Closing an energy window from both sides: one C=N bond and one C–H σ bond of the molecule C=NS with its C–N bond stretched to 2.10 Å

The molecule CH₃NS (SMILES C=NS), with its C–N bond stretched from 1.26 to 2.10 Å. Bond lengths in Å: C–H4 1.08. We keep 6 electrons in 6 localized RHF/cc-pVDZ orbitals, and freeze the other 26. Filled in the mean field: 1 = σ(C–H4), 2 = σ(C–N), 3 = π(C–N). Empty: 4 = π*(C–N), 5 = σ*(C–N), 6 = σ*(C–H4).

H = Σ h_pq E_pq + ½ Σ (pq|rs)(E_pq E_rs − δ_qr E_ps), where E_pq = a_p†a_q + b_p†b_q, and a and b annihilate up and down electrons. Our bounds are for this finite model, defined by these rounded integrals, with h_pq = h_qp, (pq|rs) = (qp|rs) = (rs|pq) and all others zero. Repulsion integrals under 10 were replaced by their mean field. All energies are in millihartree.
h11 = −2728, h22 = −2451, h33 = −2137, h44 = −2125, h55 = −2230, h66 = −1779, h12 = −98, h15 = −69, h16 = −243, h25 = −87, h26 = −32, h34 = −95, h56 = −43
(11|11) = 715, (11|22) = 343, (11|33) = 296, (11|44) = 382, (11|55) = 362, (11|66) = 642, (22|22) = 504, (22|33) = 410, (22|44) = 403, (22|55) = 509, (22|66) = 335, (33|33) = 432, (33|44) = 399, (33|55) = 437, (33|66) = 284, (44|44) = 428, (44|55) = 433, (44|66) = 364, (55|55) = 551, (55|66) = 352, (66|66) = 637
(12|12) = 17, (13|13) = 15, (14|14) = 30, (15|15) = 22, (16|16) = 149, (23|23) = 27, (24|24) = 17, (25|25) = 176, (26|26) = 16, (34|34) = 158, (35|35) = 20, (45|45) = 24, (46|46) = 18, (56|56) = 18
(11|12) = −11, (11|15) = −13, (11|16) = 20, (11|25) = 120, (11|26) = 32, (11|34) = 123, (22|12) = 26, (22|15) = 26, (22|16) = 65, (22|25) = −12, (22|26) = −12, (22|34) = −25, (33|12) = 13, (33|15) = 15, (33|16) = 46, (33|25) = −61, (33|34) = −80, (44|12) = 13, (44|15) = 10, (44|16) = 78, (44|25) = 15, (55|12) = 22, (55|15) = 23, (55|16) = 76, (55|25) = −34, (55|26) = −12, (55|34) = −43, (66|12) = −13, (66|15) = −12, (66|16) = −12, (66|25) = 115, (66|26) = 28, (66|34) = 113
(12|15) = 19, (12|16) = 21, (12|56) = 10, (13|14) = 21, (13|46) = 14, (14|23) = 10, (14|36) = 12, (14|46) = 20, (15|16) = 11, (15|56) = 14, (16|25) = 40, (16|26) = −16, (16|34) = 36, (16|56) = −12, (23|45) = 23, (24|35) = 17, (25|34) = 136, (25|56) = −12, (26|56) = 15, (34|56) = −12, (36|46) = 11

We want a narrow window on the energy E of the lowest singlet. Is the lower bound or the trial state more at fault? The variational 2-RDM (two-electron reduced density matrix) lower bound, or bootstrap, is a semidefinite program. Its unknowns are the one- and two-body moments (expectation values), and it minimizes ⟨H⟩ under conditions that the true state meets. The moments that it finds, the minimizer, need not be those of any state. They can be taken real, and averaged over spin rotations and the changes of orbitals' signs that leave H unchanged. We start with the sum rules ⟨N⟩ = 6, ⟨E_pq N⟩ = 6⟨E_pq⟩ and ⟨S²⟩ = 0, and with ⟨O†O⟩ ≥ 0 for every O that removes two electrons (the P condition), adds two (Q) or moves one (G). At each step we try further conditions, going on to larger ones, up to a limit, if none gains much. We shortlist them by their results, and from that list keep the cheapest that gains at least nine tenths as much as the best. We then try some larger trial states, and take the smallest that would gain more than that condition did. As if full CI were out of reach, we allow at most 148 coefficients.

For orbital 1, say, α1 = a1†a1, β1 = b1†b1, α1′ = 1 − α1, n1 = E11, m1 = 2 − n1, S1 is its spin, and z1, s1 and d1 project on zero, single and double occupation. A configuration lists the number of electrons in each orbital. The upper bound comes from a cheap configuration-interaction (CI) trial state, here CI in the configurations 222000, 211110, 220200, 202020 and 022002, at −9032.666. Its main configurations, with their weights rounded down, are 222000 86.5%, 220200 6.5%, 211110 3.6%, 202020 2.7%, 022002 0.53%. We start from the minimizer's likeliest configuration, and add others, now and later, in order of their gains in perturbation theory. Numbers are computed in floating point unless they are called proved. Proved bounds are rounded outwards. Unproved energies and gains can be off by 1 in their last digit, as we round them so that they add up. Working uses the printed numbers, an expectation value given without working uses the unrounded moments, and a 0 may be a small number rounded.

Step 1. P, Q and G give −9077.831, which leaves a gap of 45.165. We show a few of the moments, rounded, in units of 10⁻⁴. We mostly pick ones that differ a lot from the trial state's, or that a test below depends on.
moment | meaning | trial state | minimizer
m3 | holes in π(C–N) | 1672 | 3086
n4 | electrons in π*(C–N) | 1672 | 3060
z1 | σ(C–H4) empty | 53 | 114
z2 | σ(C–N) empty | 272 | 463
S1·S3 | spin correlation of σ(C–H4) and π(C–N) | 0 | −29
S2·S5 | spin correlation of σ(C–N) and σ*(C–N) | −114 | −324
E52E43 | electrons from σ(C–N) to σ*(C–N) and from π(C–N) to π*(C–N) | −2675 | −4020
Against the trial state, the minimizer changes the terms of H that move no electrons by +63.73. Among the others, it saves most on moving two electrons from σ(C–N) and π(C–N) to π*(C–N) and σ*(C–N) (−34.77), then a pair from π(C–N) to π*(C–N) (−22.34), then a pair from σ(C–N) to σ*(C–N) (−16.36).
With K = n4 + n5 + n6 electrons excited, ⟨K(K − 1)⟩/⟨K⟩ would be 1 for double excitations alone. It is 1.00 in the trial state and 1.26 in the minimizer, whose excitations come in larger bunches.

Erdahl's T1 condition is ⟨O†O + OO†⟩ ≥ 0 for any sum O of products of three annihilators. The three-body terms cancel. T2 is like T1, but for products of a creator followed by two annihilators. The negative eigenvalues of the whole T1 matrix, over spin orbitals, add up to −2578 in those units, with most weight on products of the orbitals 234 (11%), 235 (10%), 345 (10%) and 245 (8%). Those of T2 add up to −14161, led by 4†34 (4%), 4†25 (4%), 5†34 (4%) and 3†34 (4%).

To find the numbered tests, we scan thousands of simple inequalities at the minimizer, and pick a few that it breaks, favouring short ones with a large estimated gain.

(1) X = α1′ + α3′ − β1′ takes integer values, so X(X − 1) ≥ 0.
⟨½X(X − 1)⟩ = ⟨β1′ − α1′β1′ + α1′α3′ − β1′α3′⟩ = 122 − 114 + 38 − 58 = −12, which is impossible. The trial state gives 0.

(2) The spin of σ(C–N) can't pair fully with π(C–N) and σ*(C–N) at once. They have spin j ≤ 1, and its product with a spin ½ is at least −(j + 1)/2. So S2·(S3 + S5) ≥ −s2.
⟨s2 + S2·S3 + S2·S5⟩ = 604 + (−331) + (−324) = −51, which is impossible. The trial state gives 15. Mixing in 51/66 ≈ 77% of the trial state would repair it, so alone it can close at most that much of the gap.

T2′ extends T2 by letting each of its two squares add its own single annihilators, on any of the same orbitals, to O. Braces limit O to some orbitals. Three sets in braces give the orbitals for each of O's three factors. Doublet or quartet limits O to that spin. We can ask that a few orbitals have a positive reduced density matrix, with only the electron numbers and spins that the other orbitals can complete. Its higher moments are new unknowns, shared with any other condition on those orbitals.
A condition's cost is its number of Lagrange multipliers: one for an equation or inequality, and r(r + 1)/2 for each spin block with r rows, which makes 2034 for P, Q and G. Its least eigenvalue is that of its matrix at the current minimizer, in the moments' units, with a row for each distinct product of operators. Its gain is the rise in the bound when we add it and solve again. A density matrix has a row for each allowed state. Higher moments are chosen to make the least eigenvalue as large as possible, even where kept conditions share them.
To search for good orbitals for a type of condition, we estimate the gains of many choices, solve with up to three of the most promising, and list the best. Other candidates may just take the orbitals of a numbered test. In all we solve with 13 conditions, and list 8.
condition | cost | least eigenvalue | gain
(2) alone | 1 | – | 0.161
(1) alone | 1 | – | 0.156
(1) for every choice of orbitals | 30 | – | 0.203
(2) for every choice of orbitals | 60 | – | 0.438
quartet T2 on {2,3,4,5}†{2,5}{3,5} | 78 | −85 | 2.817
T1 on {2,3,4,5} | 220 | −160 | 3.943
density matrices of {2,3,5}, {2,4,5} and {3,4,5} | 315 | −10 | 1.953
T2′ on {2,3,5}†{3}{2,4,5} | 396 | −170 | 2.171
We keep T1 on {2,3,4,5}, and the gap falls to 41.222.

We can also lower the upper bound. The trial state has 6 coefficients, one for each spin-adapted configuration, and we try some with more.
trial state | coefficients | fall in energy
the same CI with 200220 and 210210 added | 8 | 15.310
the same CI with 200220, 210210, 221100, 112011, 121101, 020202, 011112 and 220020 added | 17 | 24.200
CISD (up to two electrons moved from 222000) | 55 | 12.742
multireference CISD (up to two electrons moved from 222000, 220200 or 211110) | 137 | 30.561
We move to the same CI with 200220 and 210210 added, at −9047.976, and the gap falls to 25.912.

Step 2.
moment | meaning | trial state | minimizer
d6 | σ*(C–H4) doubly occupied | 50 | 106
m3 | holes in π(C–N) | 2479 | 2957
z1 | σ(C–H4) empty | 50 | 120
S3·S4 | spin correlation of π(C–N) and π*(C–N) | −132 | −380
E52E43 | electrons from σ(C–N) to σ*(C–N) and from π(C–N) to π*(C–N) | −3086 | −3786

The negative eigenvalues of T1 add up to −1688, led by 146 (11%), 136 (9%), 126 (8%) and 235 (7%). Those of T2 add up to −8256, led by 3†16 (4%), 4†34 (3%), 1†14 (3%) and 4†16 (3%).

(3) W = S4·S6 − S2·S6 vanishes unless σ*(C–H4) has an unpaired electron. If only orbital 4 has one too, W ≥ −¾, and if only 2 has, W ≥ −¼. If both have, W is 0 in the quartet and ±½√3 in the doublets. So, rounding down, W ≥ −⅞ s6.
⟨⅞ s6 + S4·S6 − S2·S6⟩ = ⅞(17) + (−30) − 17 ≈ −32, which is impossible. The trial state gives 0.

(4) The spin of π*(C–N) can couple to σ(C–H4) only while that holds one electron, and S1·S4 is −¾ in a singlet and ¼ in a triplet. So S1·S4 ≤ ¼ s1.
⟨¼ s1 − S1·S4⟩ = ¼(14) − 17 = −13.5, which is impossible. The trial state gives 0.

We solve with 21 conditions, and list 9. From a long list like this one we also drop some at random, but never the best of all.
condition | cost | least eigenvalue | gain
density matrix of {1,4} | 15 | −6.9 | 0.028
quartet T2 on {2,3,4,5}†{2,5}{3,5} | 78 | −5.3 | 0.071
density matrix of {2,4,6} | 105 | −1.9 | 0.103
(3) for every choice of orbitals | 120 | – | 0.124
T2′ on {1,6}†{1}{3,4} | 146 | −46 | 0.391
quartet T2 on {1,3,5,6}†{1,3,4,6}{2,3,4,6} | 820 | −30 | 2.025
density matrix of {1,2,5,6} | 860 | −1.8 | 3.053
T1 on {1,3,4,5,6} | 875 | −53 | 1.871
T2′ on {1,5,6}†{1,3,4}{3,4,6} | 1549 | −66 | 1.889
The last addition has cut the gain of quartet T2 on {2,3,4,5}†{2,5}{3,5} from 2.817 to 0.071. We keep the density matrix of {1,2,5,6}, and the gap falls to 22.859.

trial state | coefficients | fall in energy
the same CI with 221100, 020202, 112011, 121101, 011112, 212010, 220020 and 002022 added | 19 | 12.472
CI with a fixed number of electrons in each group of orbitals (2 in {1,6}, 2 in {2,5}, 2 in {3,4}) | 37 | 14.187
CI with at most two singly occupied orbitals | 110 | −12.826
CISDT (up to three electrons moved from 222000) | 120 | 0.843
We move to the same CI with 221100, 020202, 112011, 121101, 011112, 212010, 220020 and 002022 added, at −9060.448, and the gap falls to 10.387.

Step 3.
moment | meaning | trial state | minimizer
m1n4 | holes in σ(C–H4) times electrons in π*(C–N) | 48 | 242
S2·S5 | spin correlation of σ(C–N) and σ*(C–N) | −216 | −300
E52² | a pair from σ(C–N) to σ*(C–N) | −3616 | −3857
E42E53 | electrons from σ(C–N) to π*(C–N) and from π(C–N) to σ*(C–N) | −766 | −104
E63E14 | electrons from π(C–N) to σ*(C–H4) and from π*(C–N) to σ(C–H4) | 0 | −42
Against the trial state, the minimizer changes the terms of H that move no electrons by +16.25. Among the others, it saves most on moving two electrons from σ(C–N) and π(C–N) to π*(C–N) and σ*(C–N) (−15.26).

The negative eigenvalues of T1 add up to −953, led by 146 (12%), 136 (9%), 345 (9%) and 126 (7%). Those of T2 add up to −4646, led by 4†34 (5%), 3†16 (5%), 3†34 (4%) and 4†16 (4%).

(5) This tests the amplitude for moving two electrons from π(C–N) and π*(C–N) to σ(C–H4) and σ*(C–H4) with the T1 operators u = b1a4a6, v = a3a4b4 and w = a3a5b5, writing (u,v) for ⟨u†v + vu†⟩.
(u,u) = ⟨β1α4α6 + β1′α4′α6′⟩ = ⟨β1′ − β1′α4 − β1′α6 + α4α6⟩ = 114 − 63 − 92 + 47 = 6
(v,v) = ⟨α3α4β4 + α3′α4′β4′⟩ = ⟨α3′ − α3′α4 − α3′β4 + α4β4⟩ = 1452 − 1388 − 1137 + 1092 = 19
(w,w) = ⟨α3α5β5 + α3′α5′β5′⟩ = ⟨α3′ − α3′α5 − α3′β5 + α5β5⟩ = 1452 − 177 − 258 + 445 = 1462
(u,v) = ⟨−a6†b1†b4a3⟩ = 20
(u,w) = 0
(v,w) = ⟨a5†b5†b4a4⟩ = 154
For O = 8u − 8v + w, (O,O) = 64(6) + 64(19) + 1462 − 128(20) + 16(0) − 16(154) = −1962, which is impossible. The trial state gives 639.

We solve with 10 conditions, and list 6.
condition | cost | least eigenvalue | gain
T1 on {1,3}{4,5}{4,5,6} | 157 | −20 | 0.073
T2′ on {1,6}†{1,3,4}{3,4,6} | 744 | −35 | 0.367
quartet T2 on {1,3,5,6}†{1,3,4,6}{2,3,4,6} | 820 | −25 | 0.419
density matrix of {2,3,4,5} | 860 | −1.8 | 2.028
quartet T2 on {1,3,4,6}†{1,3,4,5,6}{2,3,4,5,6} | 1830 | −42 | 1.021
all of T1 | 2695 | −68 | 1.580
We keep the density matrix of {2,3,4,5}, and the gap falls to 8.359.

trial state | coefficients | fall in energy
the same CI with 110211 and 101121 added | 23 | 0.818
the same CI with 110211, 101121, 021102, 112002, 202200, 201120, 000222 and 022011 added | 29 | 2.584
CI with a fixed number of electrons in each group of orbitals (2 in {1,6}, 2 in {2,5}, 2 in {3,4}) | 37 | 1.715
multireference CISD (up to two electrons moved from 222000, 220200 or 211110) | 137 | 2.779
We move to the same CI with 110211, 101121, 021102, 112002, 202200, 201120, 000222 and 022011 added, at −9063.032, and the gap falls to 5.775.

Step 4.
moment | meaning | trial state | minimizer
d6 | σ*(C–H4) doubly occupied | 71 | 93
m1m3 | holes in σ(C–H4) times holes in π(C–N) | 68 | 243
m1n4 | holes in σ(C–H4) times electrons in π*(C–N) | 68 | 243
S3·S6 | spin correlation of π(C–N) and σ*(C–H4) | −1 | 25
E42E53 | electrons from σ(C–N) to π*(C–N) and from π(C–N) to σ*(C–N) | −770 | −590

The negative eigenvalues of T1 add up to −1080, led by 146 (14%), 235 (11%), 136 (11%) and 345 (8%). Those of T2 add up to −5036, led by 3†16 (5%), 4†16 (5%), 4†34 (4%) and 3†34 (4%).

(6) The spin of π(C–N) can couple to σ*(C–H4) only while that holds one electron. So S3·S6 ≤ ¼ s6.
⟨¼ s6 − S3·S6⟩ = ¼(41) − 25 = −14.75, which is impossible. The trial state gives 9.5. So alone it can close at most 14.75/24.25 ≈ 61% of the gap.

We solve with 10 conditions, and list 6.
condition | cost | least eigenvalue | gain
(6) alone | 1 | – | 0.045
quartet T1 | 210 | −15 | 0.160
T2′ on {1,5,6}†{1,6}{3,4} | 673 | −47 | 0.891
T1 on {1,3,4,5,6} | 875 | −48 | 1.451
all of T1 | 2695 | −60 | 2.034
quartet T2 on {1,3,4,5,6}†{1,3,4,5,6}{2,3,4,5,6} | 2850 | −47 | 1.697
The last addition has raised the gain of all of T1 from 1.580 to 2.034. We keep all of T1, and the gap falls to 3.741.

trial state | coefficients | fall in energy
the same CI with 022200 and 022020 added | 31 | 0.352
the same CI with 022200, 022020, 202011 and 212001 added | 33 | 0.563
the same CI with 022200, 022020, 202011, 212001, 211101, 100221, 111111 and 012012 added | 42 | 0.845
multireference CISD (up to two electrons moved from 222000 or 220200) | 85 | −1.498
The condition gained more, so the trial state stays.

Step 5.
moment | meaning | trial state | minimizer
m1 | holes in σ(C–H4) | 173 | 212
n6 | electrons in σ*(C–H4) | 174 | 205
S1·S6 | spin correlation of σ(C–H4) and σ*(C–H4) | −6 | −18
E52E43 | electrons from σ(C–N) to σ*(C–N) and from π(C–N) to π*(C–N) | −3125 | −3194
E61E52 | electrons from σ(C–H4) to σ*(C–H4) and from σ(C–N) to σ*(C–N) | −629 | −909
Against the trial state, the minimizer changes the terms of H that move no electrons by +5.18. Among the others, it saves most on moving two electrons from σ(C–H4) and σ(C–N) to σ*(C–N) and σ*(C–H4) (−2.24), then two electrons from σ(C–N) and π(C–N) to π*(C–N) and σ*(C–N) (−1.83), then two electrons from σ(C–H4) and π(C–N) to π*(C–N) and σ*(C–H4) (−1.01).

The whole T1 matrix has hardly any negative part. The negative eigenvalues of T2 add up to −465, led by 5†25 (5%), 4†34 (5%), 6†16 (4%) and 3†34 (4%).

We solve with 6 conditions, and list 5.
condition | cost | least eigenvalue | gain
quartet T1 | 210 | 0 | 0.000
quartet T2 on {1,3,4,5,6}†{1,3,4,5,6}{2,3,4,5,6} | 2850 | −5.9 | 0.094
T2′ on {1,2,3,4,5}†{2,4,5}{3,4,5} | 3705 | −9.5 | 0.044
T2′ on {1,2,3,4,5} | 10455 | −16 | 0.161
all of T2′ | 30201 | −44 | 1.047
We keep all of T2′, and the gap falls to 2.694.

trial state | coefficients | fall in energy
the same CI with 022200 and 022020 added | 31 | 0.352
the same CI with 022200, 022020, 202011 and 212001 added | 33 | 0.563
the same CI with 022200, 022020, 202011, 212001, 211101, 100221, 111111 and 012012 added | 42 | 0.845
multireference CISD (up to two electrons moved from 222000, 220200 or 211110) | 137 | 0.195
The condition gained more, so the trial state stays.

We stop here, as the conditions have grown too costly.

These five additions cost 34836. Leaving out each addition in turn would lose 0.000, 0.025, 1.007, 0.005 and 1.047. So T1 on {2,3,4,5} could now be dropped. For comparison, with the last trial state, P, Q and G would leave 6.674 with all of T1 at a cost of 2695, or 3.719 with all of T2′ at a cost of 30201.

For the conditions that we kept, the Lagrange multipliers write H as a constant plus terms with nonnegative expectation values (a sum-of-squares certificate, too long to print). Rounding them and the trial state, checking in exact arithmetic and rounding the result outwards proves −9065.726 ≤ E ≤ −9063.032.
Evaluating the certificate in the trial state shows where the remaining gap is, rounded so as to add up: 0.019 in P, 0.020 in Q, 0.162 in G, 0.148 in the density matrix of {1,2,5,6}, 0.488 in the density matrix of {2,3,4,5}, 0.114 in all of T1 and 1.743 in all of T2′. The other condition has under 0.001. Full CI, which is affordable here, gives −9064.794, so 1.762 of the gap is the trial state's own error.